Three Coulomb attractions of strengths 2, 3 and 3 between masses 1, 1 and 2

In the 3D continuum (ħ = 1), three particles with masses 1, 1 and 2 have
H = p₁²/2 + p₂²/2 + p₃²/4 − 2/r₁₂ − 3/r₁₃ − 3/r₂₃.
E is the bottom of the spectrum at zero total momentum, with no exchange symmetry imposed.

Final and intermediate bounds are rounded outwards (lower ones down, upper ones up), with their coefficients rounded in the safe direction. Gaps come from the printed bounds.

1. Pairs. If the momentum k is conjugate to a separation r, then ak² − g/r is a hydrogen atom, so at least −g²/(4a). A sum of such terms is at least the sum of their minima. If each particle splits its kinetic energy equally among its pairs, they get a = 1/2, 3/8, 3/8, and E ≥ −(4/(1/2) + 2·9/(3/8))/4 = −14.

2. Pairs at zero total momentum. Each of these momenta is conjugate to its pair's separation, and is squared using p₁ + p₂ + p₃ = 0:
k₁₂ = p₁/2 − p₂/2, k₁₂² = p₁²/2 + p₂²/2 − p₃²/4
k₁₃ = 0.7p₁ − 0.3p₃, k₁₃² = 0.7p₁² − 0.21p₂² + 0.3p₃²
k₂₃ = 0.7p₂ − 0.3p₃, k₂₃² = −0.21p₁² + 0.7p₂² + 0.3p₃²
The kinetic energy is at least 0.42k₁₂² + 0.591k₁₃² + 0.591k₂₃², term by term:
p₁²: (1/2)·0.42 + 0.7·0.591 − 0.21·0.591 ≤ 1/2
p₂²: (1/2)·0.42 − 0.21·0.591 + 0.7·0.591 ≤ 1/2
p₃²: −(1/4)·0.42 + 0.3·0.591 + 0.3·0.591 ≤ 1/4
So E ≥ −(4/0.42 + 2·9/0.591)/4 ≥ −9.996.

3. Local energy. The positive ψ = exp(−r₁₂ − 2r₁₃ − 2r₂₃) cancels every 1/r, and by Barta's inequality E is at least the least value of
Hψ/ψ = −1 − 3 − 3 − 2·cos θ₁ − 2·cos θ₂ − 2·cos θ₃,
where θᵢ is the triangle's angle at i. With unit vectors eᵢ along the opposite sides, taken round the triangle, Σ wᵢ cos θᵢ = w₁w₂w₃(Σ 1/wᵢ² − |Σ eᵢ/wᵢ|²)/2. Dropping the square leaves 3·2/2 = 3. So E ≥ −10.

4. A trial state. Any state's mean energy bounds E from above. Put r₁₂ = x + y, r₁₃ = x + z, r₂₃ = y + z, with volume r₁₂r₁₃r₂₃ dx dy dz. For the weight exp(−αx − βy − γz), let Π = αβγ. In units of 1/Π³, the overlap (the integral of 1) is 2(α + β + γ)(αβ + αγ + βγ) − 4Π, and the integral of 1/r₁₂ is 2α²β² + (α + β + γ)Π. By parts, ψ = e^(−F) has ⟨p²⟩ = ⟨∇²F⟩/2. Take ψ = exp(−r₁₂/2 − r₁₃ − r₂₃).
ψ² has (α, β, γ) = (3, 3, 4), Π = 36 and overlap 2·10·33 − 4·36 = 516. 1/r₁₂ gives 2·9² + 360 = 522, 1/r₁₃ gives 2·12² + 360 = 648 and 1/r₂₃ gives 2·12² + 360 = 648.
Then p₁² gives (1/2)·522 + 648 = 909, p₂² gives (1/2)·522 + 648 = 909 and p₃² gives 648 + 648 = 1296. The kinetic energy is (1/2)·909 + (1/2)·909 + (1/4)·1296 = 1233 and the net attraction is 2·522 + 3·648 + 3·648 = 4932.
Multiplying the exponents by λ gives ⟨H⟩ ≤ 2.3896λ² − 9.5581λ. At λ ≈ 2.000, E ≤ −9.5581²/(4·2.3896) ≤ −9.557.

Result: −9.996 ≤ E ≤ −9.557. Relative to the trial state's total binding, 9.557, the gaps are 46.5% (equal shares), 4.6% (tuned shares) and 4.6% (local energy). A large basis gives −9.561 (uncertified), 0.435 above the lower bound and 0.004 below the upper.

Since ⟨k²⟩ ≥ ⟨1/r⟩², step 2 also shows that the true ground state has Σ a(⟨1/r⟩ − g/(2a))² ≤ 9.996 − 9.557 = 0.439. Hence
⟨1/r₁₂⟩ lies within √(0.439/0.42) of 2/(2·0.42), so between 1.35 and 3.41; the trial state has 2.02.
⟨1/r₁₃⟩ lies within √(0.439/0.591) of 3/(2·0.591), so between 1.67 and 3.40; the trial state has 2.51.
⟨1/r₂₃⟩ lies within √(0.439/0.591) of 3/(2·0.591), so between 1.67 and 3.40; the trial state has 2.51.

Second case. Three particles with masses 1, 1 and 2 have
H = p₁²/2 + p₂²/2 + p₃²/4 − 3/r₁₂ − 2/r₁₃ − 3/r₂₃.

1. Pairs. If each particle splits its kinetic energy equally among its pairs, they get a = 1/2, 3/8, 3/8, and E ≥ −(9/(1/2) + 4/(3/8) + 9/(3/8))/4 = −79/6 ≥ −13.167.

2. Pairs at zero total momentum.
k₁₂ = 0.58p₁ − 0.42p₂, k₁₂² = 0.58p₁² + 0.42p₂² − 0.2436p₃²
k₁₃ = 2p₁/3 − p₃/3, k₁₃² = 2p₁²/3 − 2p₂²/9 + p₃²/3
k₂₃ = 0.54p₂ − 0.46p₃, k₂₃² = −0.2484p₁² + 0.54p₂² + 0.46p₃²
The kinetic energy is at least 0.646k₁₂² + 0.407k₁₃² + 0.59k₂₃², term by term:
p₁²: 0.58·0.646 + (2/3)·0.407 − 0.2484·0.59 ≤ 1/2
p₂²: 0.42·0.646 − (2/9)·0.407 + 0.54·0.59 ≤ 1/2
p₃²: −0.2436·0.646 + (1/3)·0.407 + 0.46·0.59 ≤ 1/4
So E ≥ −(9/0.646 + 4/0.407 + 9/0.59)/4 ≥ −9.754.

3. Local energy. The positive ψ = exp(−3r₁₂/2 − 4r₁₃/3 − 2r₂₃) cancels every 1/r, and by Barta's inequality E is at least the least value of
Hψ/ψ = −9/4 − 4/3 − 3 − 2·cos θ₁ − 3·cos θ₂ − (4/3)·cos θ₃,
where θᵢ is the triangle's angle at i. Dropping the square leaves (3·2/(4/3) + 3·(4/3)/2 + 2·(4/3)/3)/2 = 133/36. So E ≥ −10.278.

4. A trial state. Take ψ = exp(−2r₁₂ − 5r₁₃/2 − 3r₂₃).
ψ² has (α, β, γ) = (9, 10, 11), Π = 990 and overlap 2·30·299 − 4·990 = 13980. 1/r₁₂ gives 2·90² + 29700 = 45900, 1/r₁₃ gives 2·99² + 29700 = 49302 and 1/r₂₃ gives 2·110² + 29700 = 53900.
Then p₁² gives 2·45900 + (5/2)·49302 = 215055, p₂² gives 2·45900 + 3·53900 = 253500 and p₃² gives (5/2)·49302 + 3·53900 = 284955. The kinetic energy is (1/2)·215055 + (1/2)·253500 + (1/4)·284955 = 1222065/4 and the net attraction is 3·45900 + 2·49302 + 3·53900 = 398004.
Multiplying the exponents by λ gives ⟨H⟩ ≤ 21.854λ² − 28.469λ. At λ ≈ 0.6513, E ≤ −28.469²/(4·21.854) ≤ −9.271.

Result: −9.754 ≤ E ≤ −9.271. Relative to the trial state's total binding, 9.271, the gaps are 42.0% (equal shares), 5.2% (tuned shares) and 10.9% (local energy). A large basis gives −9.291 (uncertified).

Since ⟨k²⟩ ≥ ⟨1/r⟩², step 2 also shows that the true ground state has Σ a(⟨1/r⟩ − g/(2a))² ≤ 9.754 − 9.271 = 0.483. Hence
⟨1/r₁₂⟩ lies within √(0.483/0.646) of 3/(2·0.646), so between 1.45 and 3.19; the trial state has 2.14.
⟨1/r₁₃⟩ lies within √(0.483/0.407) of 2/(2·0.407), so between 1.36 and 3.55; the trial state has 2.30.
⟨1/r₂₃⟩ lies within √(0.483/0.59) of 3/(2·0.59), so between 1.63 and 3.45; the trial state has 2.51.